Temple and Lehmann bounds for a hollow Gaussian well in two dimensions, |m| = 1

In the continuum in two dimensions, H = −∇² + V(r) (ħ = 1, mass ½), with V(r) = −60r²e^(−r²). Bound the lowest level E with |m| = 1, using N-term polynomials in r times r^(3/2) e^(−1.75r) or in r² times r^(3/2) e^(−0.8r²) as reduced radial functions. Errors are relative to the binding energy.

Bounds are rounded outwards (lower ones down, upper ones up), and Temple's parameter ρ is rounded down. Errors and the gap come from the printed numbers.

Temple's bound, E ≥ ⟨H⟩ − σ²/(ρ − ⟨H⟩) with σ² = ⟨H²⟩ − ⟨H⟩², follows from (H − E)(H − ρ) ≥ 0. It needs a ρ above ⟨H⟩ and no higher than the rest of this sector's spectrum. Interval arithmetic shows V + 0.75/r² ≥ −0.02 + 0.2523/sinh²(0.58r) − 31.96055664 sech²(0.58r). That Pöschl–Teller potential, a constant plus α²s(s − 1)/sinh²(αr) − α²b(b + 1) sech²(αr) with α = 0.58, s = 1.5 and b = 9.26, adds −α²(b − s − 2n)² to that constant for n nodes. It therefore has its second level at −0.02 − (0.58·5.76)² ≈ −11.181, so take ρ = −11.2. For reference, node counting gives −15.12434 < E < −15.12433. The tables give the N-term Ritz upper bound, that state's variance and Temple bound, and Lehmann's lower bound. Brackets give errors from the middle of the node count's interval.

For u = r^(3/2) e^(−1.75r), Hu/u = 5.25/r − 3.0625 − 60r²e^(−r²). ⟨1/r⟩ = 7/6 ≈ 1.16667 and ⟨r²e^(−r²)⟩ ≈ 0.251099, so ⟨H⟩ ≈ −12.0034. The square is 27.5625/r² − 32.15625/r + 9.37890625 − 630r e^(−r²) + 367.5r²e^(−r²) + 3600r⁴e^(−2r²), so ⟨H²⟩ ≈ 56.273 − 37.516 + 9.379 − 176.035 + 92.279 + 269.879 ≈ 214.26 and σ² ≈ 70.18. Temple subtracts 70.18/0.8034 ≈ 87.35.
With u normalized and ru added, the matrices of 1, H and H² are S ≈ [[1, 1.14286], [1.14286, 1.63265]], H ≈ [[−12.0034, −13.7979], [−13.7979, −15.989]] and G ≈ [[214.259, 208.302], [208.302, 234.887]]. From the unrounded entries, Ritz's equation is λ² + 12.398293λ + 4.7204670 ≈ 0. Lehmann's bound, the best Temple bound in the span, is the root below ρ of det(G − ρH − λ(H − ρS)), here λ² + 86.5165λ − 550.546 ≈ 0.
N | Ritz | its σ² | its Temple bound | Lehmann
1 | −12.003 (21%) | 70.177 | −99.4 (557%) | −99.4 (557%)
2 | −12.005087 (21%) | 68.5861484 | −97.2 (543%) | −92.5 (512%)
3 | −13.756 (9.0%) | 25.92 | −23.9 (58%) | −23.8 (57%)
4 | −14.46 (4.4%) | 35.5 | −25.4 (68%) | −21.9 (45%)
6 | −14.66 (3.1%) | 16.4 | −19.4 (28%) | −17.8 (18%)
8 | −15.00 (0.82%) | 12.7 | −18.4 (22%) | −16.7 (10%)
At N = 8 (1.0 s), the Ritz state's innermost 1% of probability carries 74% of σ², and its outermost 1% carries 4%.

For u = r^(3/2) e^(−0.8r²), Hu/u = 6.4 − 2.56r² − 60r²e^(−r²). ⟨r²⟩ = 5/4 = 1.25 and ⟨r²e^(−r²)⟩ = 640/2197 ≈ 0.2913063, so ⟨H⟩ ≈ −14.27838. The square is 40.96 − 32.768r² + 6.5536r⁴ − 768r²e^(−r²) + 307.2r⁴e^(−r²) + 3600r⁴e^(−2r²), so ⟨H²⟩ ≈ 40.960 − 40.960 + 15.360 − 223.723 + 103.257 + 329.218 ≈ 224.112 and σ² ≈ 20.240. Temple subtracts 20.240/3.0784 ≈ 6.575.
Adding r²u gives S ≈ [[1, 1.25], [1.25, 2.34375]], H ≈ [[−14.2784, −18.1674], [−18.1674, −26.0267]] and G ≈ [[224.112, 277.268], [277.268, 365.94]]. From the unrounded entries, Ritz's equation is λ² + 18.0138λ + 53.2048 ≈ 0. Lehmann's is λ² + 22.1680λ + 36.9368 ≈ 0.
N | Ritz | its σ² | its Temple bound | Lehmann
1 | −14.27 (5.6%) | 20.2 | −20.9 (38%) | −20.9 (38%)
2 | −14.29 (5.5%) | 19.4 | −20.6 (36%) | −20.4 (35%)
3 | −14.71 (2.7%) | 10.4 | −17.7 (17%) | −17.5 (16%)
4 | −15.01 (0.76%) | 3.34 | −15.89 (5.1%) | −15.82 (4.6%)
6 | −15.1171 (0.048%) | 0.444 | −15.24 (0.76%) | −15.23 (0.70%)
8 | −15.1184 (0.039%) | 0.376 | −15.215 (0.60%) | −15.210 (0.57%)
At N = 8 (40 ms), the Ritz state's innermost 1% of probability carries 31% of σ², and its outermost 1% carries 14%. The node count's ρ = −4.4 would take Lehmann's bound to −15.151 (0.18%).

With ρ = −11.2, the tables give at best −15.210 ≤ E ≤ −15.1184, a gap of 0.61%.